Building the Kantorovich potential of four electrons on 11 sites of a honeycomb lattice

A finite lattice model has four electrons, at most one per site. Along two unit vectors at 60°, the sites are A (5,0), B (2,1), C (3,1), D (5,1), E (1,2), F (3,2), G (4,2), H (1,3), J (2,3), K (0,4), L (2,4):

        A
   B C   D
  E   F G
   H J
  K   L

The gate-screened pair energy 200(1/r − 1/√(r² + 36)) is rounded to w = 167, 83, 68, 45, 37, 29, 27, 19, 17 at squared distances r² = 1, 3, 4, 7, 9, 12, 13, 19, 21. The mean occupations are ρ = A 0.2, B 0.1, C 0.2, D 0.3, E 0.2, F 0.3, G 0.5, H 0.4, J 0.5, K 0.5, L 0.8. A plan is a mixture of configurations (lists of occupied sites) with these means, and V is the least mean repulsion of any plan. No quantum state with these occupations has less.

The pair energies are
   B   C   D   E   F   G   H   J   K   L
A 45  83 167  29  68  83  27  37  17  27
B    167  37 167  83  45  83  68  45  37
C         68  83 167  83  68  83  37  45
D             27  83 167  29  45  19  37
E                 68  37 167  83  83  45
F                    167  83 167  45  83
G                         45  83  29  68
H                            167 167  83
J                                 83 167
K                                     68

Given any potential u on the sites, call a configuration's repulsion minus its sum of u its net energy. If c is the lowest of the 330 net energies, averaging gives V ≥ c + Σ u_i ρ_i. Start from the Fermi–Amaldi potential, 3/4 of Σ_{j≠i} w_ij ρ_j, rounded: u = A 149, B 190, C 214, D 178, E 204, F 287, G 205, H 263, J 296, K 171, L 186. The lowest is BDJK, with c = 297 − 190 − 178 − 296 − 171 = −538, so V ≥ −538 + 861.9 = 323.9.

If every lowest configuration has at most k electrons in a set S, but ρ(S) > k, raising u on S by δ gains δ(ρ(S) − k), until a fuller configuration ties. Each step scans many sets for an S with a large gain. It lists the configurations that are lowest, then one that ties with them soonest and its present net energy. A site written twice counts double, and is raised by 2δ.
1. S = EGHKL has ρ = 2.4 but gets 1 from BDJK. DFHL has 2 there, at 398 − 178 − 287 − 263 − 186 = −516, so δ = 22. Now u = (149, 190, 214, 178, 226, 287, 227, 285, 296, 193, 208), c = −560, V ≥ 354.7.
2. S = HJKL has ρ = 2.2 but gets 2 from BDJK, DFHL. DHKL has 3 there, at 403 − 178 − 285 − 193 − 208 = −461, so δ = 99. Now u = (149, 190, 214, 178, 226, 287, 227, 384, 395, 292, 307), c = −758, V ≥ 374.5.
3. S = CEFGJL has ρ = 2.5 but gets at most 2 from BDJK, DFHL, DHKL. EGJK has 3 there, at 398 − 226 − 227 − 395 − 292 = −742, so δ = 16. Now u = (149, 190, 230, 178, 242, 303, 243, 384, 411, 292, 323), c = −790, V ≥ 382.5.
4. S = ABCDEFGJL has ρ = 3.1 but gets 3 from DFHL, EGJK. DEJL has 4 there, at 404 − 178 − 242 − 411 − 323 = −750, so δ = 40. Now u = (189, 230, 270, 218, 282, 343, 283, 384, 451, 292, 363), c = −910, V ≥ 386.5.
5. S = BKL has ρ = 1.4 but gets 1 from DEJL, DFHL, EGJK. DJKL has 2 there, at 419 − 218 − 451 − 292 − 363 = −905, so δ = 5. Now u = (189, 235, 270, 218, 282, 343, 283, 384, 451, 297, 368), c = −915, V ≥ 388.5.
6. S = ABCDEFGKL has ρ = 3.1 but gets 3 from DEJL, DFHL, DJKL, EGJK. EGKL has 4 there, at 330 − 282 − 283 − 297 − 368 = −900, so δ = 15. Now u = (204, 250, 285, 233, 297, 358, 298, 384, 451, 312, 383), c = −960, V ≥ 390.
7. S = FGJL has ρ = 2.1 but gets 2 from DEJL, DFHL, DJKL, EGJK, EGKL. EGJL has 3 there, at 483 − 297 − 298 − 451 − 383 = −946, so δ = 14. Now u = (204, 250, 285, 233, 297, 372, 312, 384, 465, 312, 397), c = −988, V ≥ 391.4.
8. S = ABC has ρ = 0.5 but gets none from DEJL, DFHL, DJKL, EGJK, EGJL, EGKL, GJKL. AFHL has 1 there, at 371 − 204 − 372 − 384 − 397 = −986, so δ = 2. Now u = (206, 252, 287, 233, 297, 372, 312, 384, 465, 312, 397), c = −988, V ≥ 392.4.
9. S = AABCCDDEFFGGJKL has ρ = 5.1 but gets 5 from AFHL, BGJK, CGHL, DEJL, DFHL, DJKL, EGJK, EGJL, EGKL, GJKL. AFKL has 6 there, at 308 − 206 − 372 − 312 − 397 = −979, so δ = 9. Now u = (224, 261, 305, 251, 306, 390, 330, 384, 474, 321, 406), c = −1033, V ≥ 393.3.

The lowest configurations can now be mixed into ρ, and such a plan attains the bound:
probability | configuration | repulsion | sum of u
0.2 | AFHL | 68 + 27 + 27 + 83 + 83 + 83 = 371 | 1404
0.2 | CGHL | 83 + 68 + 45 + 45 + 68 + 83 = 392 | 1425
0.1 | BGJK | 45 + 68 + 45 + 83 + 29 + 83 = 353 | 1386
0.1 | DEJL | 27 + 45 + 37 + 83 + 45 + 167 = 404 | 1437
0.1 | DFKL | 83 + 19 + 37 + 45 + 83 + 68 = 335 | 1368
0.1 | DJKL | 45 + 19 + 37 + 83 + 167 + 68 = 419 | 1452
0.1 | EGJK | 37 + 83 + 83 + 83 + 29 + 83 = 398 | 1431
0.1 | GJKL | 83 + 29 + 68 + 83 + 167 + 68 = 498 | 1531
Hence V = 0.2·371 + 0.2·392 + 0.1·353 + 0.1·404 + 0.1·335 + 0.1·419 + 0.1·398 + 0.1·498 = 393.3, which is 181.26 below the mean field, Σ_{i<j} w_ij ρ_i ρ_j = 574.56. Relative to that 181.26, the gap was 38% initially, 10% after step 2, 2.6% after step 5, 1.0% after step 7 and 0.50% after step 8.

An error in the potential leaves the bound valid, at this price:
change | a lowest configuration | change in c | change in Σ u_i ρ_i | loss
u_L + 5 | AFHL | −5 | 4 | 1
u_L − 5 | BGJK | 0 | −4 | 4
u_J + 5 | BGJK | −5 | 2.5 | 2.5
u_J − 5 | AFHL | 0 | −2.5 | 2.5
u_H + 5 | AFHL | −5 | 2 | 3
u_H − 5 | AFKL | 0 | −2 | 2
u_F + 5 | AFHL | −5 | 1.5 | 3.5
u_F − 5 | BGJK | 0 | −1.5 | 1.5